Four particles on a line with contact forces, of masses 1, 1, 1 and 1

In the 1D continuum (ħ = 1), four particles with masses 1, 1, 1 and 1 have
H = p₁²/2 + p₂²/2 + p₃²/2 + p₄²/2 − 2δ(x₁₂) − 3δ(x₁₃) − 2δ(x₁₄) − 3δ(x₂₃) − 2δ(x₂₄) − 6δ(x₃₄).
E is the bottom of the spectrum at zero total momentum, with no exchange symmetry imposed. Here xᵢⱼ = xᵢ − xⱼ.

Final and intermediate bounds are rounded outwards (lower ones down, upper ones up). Percentage gaps come from the printed bounds.

1. Pairs. If the momentum k is conjugate to a separation x, the lowest level of ak² − gδ(x) is −g²/(4a). A sum of such terms is at least the sum of their minima, and repulsions can be dropped. If each particle splits its kinetic energy equally among its pairs, they get a = 1/3, 1/3, 1/3, 1/3, 1/3, 1/3, and E ≥ −(3·4/(1/3) + 2·9/(1/3) + 36/(1/3))/4 = −49.5.

2. Local energy. The kinks of ψ = exp(−(1/2)(2|x₁₂| + 3|x₁₃| + 2|x₁₄| + 3|x₂₃| + 2|x₂₄| + 6|x₃₄|)) cancel every δ. With the particles in a given order, ψ decays along each gap at a rate that sums the coefficients across it. Let Q = Σ (change of rate at a particle)²/(its mass). With rates in units of 1/2, Hψ/ψ = −(1/8)Q. Up to symmetry the orders are
1234: rates 7, 10, 10; Q = 7² + 3² + 10² = 158
1243: rates 7, 10, 12; Q = 7² + 3² + 2² + 12² = 206
1324: rates 7, 13, 10; Q = 7² + 6² + 3² + 10² = 194
1342: rates 7, 13, 7; Q = 7² + 6² + 6² + 7² = 170
1423: rates 7, 13, 12; Q = 7² + 6² + 1² + 12² = 230
3124: rates 12, 13, 10; Q = 12² + 1² + 3² + 10² = 254
By Barta's inequality the worst order, 3124, gives E ≥ −(1/8)·254 = −31.75.

3. The same ψ as a trial state. An order's weight is its relative multiplicity (1 unless marked) over the product of its rates:
Σ weights = 1/700 + 1/840 + 1/910 + 1/637 + 1/1092 + 1/1560 = 109/15925 ≤ 0.0068446,
Σ weights·Q = 158/700 + 206/840 + 194/910 + 170/637 + 230/1092 + 254/1560 ≥ 1.3244,
so E ≤ −(1/8)·1.3244/0.0068446 ≤ −24.18.

Result: −31.75 ≤ E ≤ −24.18. Relative to the trial state's total binding, 24.18, the gaps are 105% (equal shares) and 31.3% (local energy). Orders equivalent to 3124 hold 9.4% of ψ², and those equivalent to 1342, with the largest weight, hold 22.9%.

The same argument bounds each pair of fragments. Their largest Q add up to one of these values, each shown for one split:
234 and 1: 9² + 1² + 8² = 146
124 and 3: 4² + 4² = 32
123 and 4: 5² + 1² + 6² = 62
34 and 12: 6² + 6² + 2² + 2² = 80
24 and 13: 2² + 2² + 3² + 3² = 26
So the break-up threshold is at least −(1/8)·146 = −18.25, and the cluster is bound by at least 5.93.

Second case. Four particles with masses 1, 1, 1 and 1 have
H = p₁²/2 + p₂²/2 + p₃²/2 + p₄²/2 − δ(x₁₂) − 2δ(x₁₃) − 3δ(x₁₄) − 2δ(x₂₃) − 3δ(x₂₄) − 6δ(x₃₄).

1. Pairs. If each particle splits its kinetic energy equally among its pairs, they get a = 1/3, 1/3, 1/3, 1/3, 1/3, 1/3, and E ≥ −(1/(1/3) + 2·4/(1/3) + 2·9/(1/3) + 36/(1/3))/4 = −47.25.

2. Local energy. The kinks of ψ = exp(−(1/2)(|x₁₂| + 2|x₁₃| + 3|x₁₄| + 2|x₂₃| + 3|x₂₄| + 6|x₃₄|)) cancel every δ. With rates in units of 1/2, Hψ/ψ = −(1/8)Q. Up to symmetry the orders are
1234: rates 6, 10, 12; Q = 6² + 4² + 2² + 12² = 200
1243: rates 6, 10, 10; Q = 6² + 4² + 10² = 152
1324: rates 6, 12, 12; Q = 6² + 6² + 12² = 216
1342: rates 6, 12, 6; Q = 6² + 6² + 6² + 6² = 144
1423: rates 6, 12, 10; Q = 6² + 6² + 2² + 10² = 176
3124: rates 10, 12, 12; Q = 10² + 2² + 12² = 248
By Barta's inequality the worst order, 3124, gives E ≥ −(1/8)·248 = −31.

3. The same ψ as a trial state.
Σ weights = 1/720 + 1/600 + 1/864 + 1/432 + 1/720 + 1/1440 = 31/3600 ≤ 0.0086112,
Σ weights·Q = 200/720 + 152/600 + 216/864 + 144/432 + 176/720 + 248/1440 = 689/450 ≥ 1.5311,
so E ≤ −(1/8)·1.5311/0.0086112 ≤ −22.22.

Result: −31 ≤ E ≤ −22.22. Relative to the trial state's total binding, 22.22, the gaps are 113% (equal shares) and 39.5% (local energy). Orders equivalent to 3124 hold 8.1% of ψ², and those equivalent to 1342, with the largest weight, hold 26.9%.

The same argument bounds each pair of fragments. Their largest Q add up to one of these values, each shown for one split:
234 and 1: 8² + 1² + 9² = 146
124 and 3: 4² + 2² + 6² = 56
123 and 4: 3² + 1² + 4² = 26
34 and 12: 6² + 6² + 1² + 1² = 74
So the break-up threshold is at least −(1/8)·146 = −18.25, and the cluster is bound by at least 3.97.

Third case. Four particles with masses 1, 1, 1 and 1 have
H = p₁²/2 + p₂²/2 + p₃²/2 + p₄²/2 − δ(x₁₂) − 3δ(x₁₃) − 2δ(x₁₄) − 3δ(x₂₃) − 2δ(x₂₄) − 4δ(x₃₄).

1. Pairs. If each particle splits its kinetic energy equally among its pairs, they get a = 1/3, 1/3, 1/3, 1/3, 1/3, 1/3, and E ≥ −(1/(1/3) + 2·9/(1/3) + 2·4/(1/3) + 16/(1/3))/4 = −32.25.

2. Local energy. The kinks of ψ = exp(−(1/2)(|x₁₂| + 3|x₁₃| + 2|x₁₄| + 3|x₂₃| + 2|x₂₄| + 4|x₃₄|)) cancel every δ. With rates in units of 1/2, Hψ/ψ = −(1/8)Q. Up to symmetry the orders are
1234: rates 6, 10, 8; Q = 6² + 4² + 2² + 8² = 120
1243: rates 6, 10, 10; Q = 6² + 4² + 10² = 152
1324: rates 6, 10, 8; Q = 6² + 4² + 2² + 8² = 120
1342: rates 6, 10, 6; Q = 6² + 4² + 4² + 6² = 104
1423: rates 6, 10, 10; Q = 6² + 4² + 10² = 152
3124: rates 10, 10, 8; Q = 10² + 2² + 8² = 168
By Barta's inequality the worst order, 3124, gives E ≥ −(1/8)·168 = −21.

3. The same ψ as a trial state.
Σ weights = 1/480 + 1/600 + 1/480 + 1/360 + 1/600 + 1/800 = 83/7200 ≤ 0.011528,
Σ weights·Q = 120/480 + 152/600 + 120/480 + 104/360 + 152/600 + 168/800 = 271/180 ≥ 1.5055,
so E ≤ −(1/8)·1.5055/0.011528 ≤ −16.32.

Result: −21 ≤ E ≤ −16.32. Relative to the trial state's total binding, 16.32, the gaps are 97.6% (equal shares) and 28.7% (local energy). Orders equivalent to 3124 hold 10.8% of ψ², and those equivalent to 1342, with the largest weight, hold 24.1%.

The same argument bounds each pair of fragments. Their largest Q add up to one of these values, each shown for one split:
234 and 1: 7² + 1² + 6² = 86
124 and 3: 3² + 1² + 4² = 26
123 and 4: 4² + 2² + 6² = 56
34 and 12: 4² + 4² + 1² + 1² = 34
So the break-up threshold is at least −(1/8)·86 = −10.75, and the cluster is bound by at least 5.57.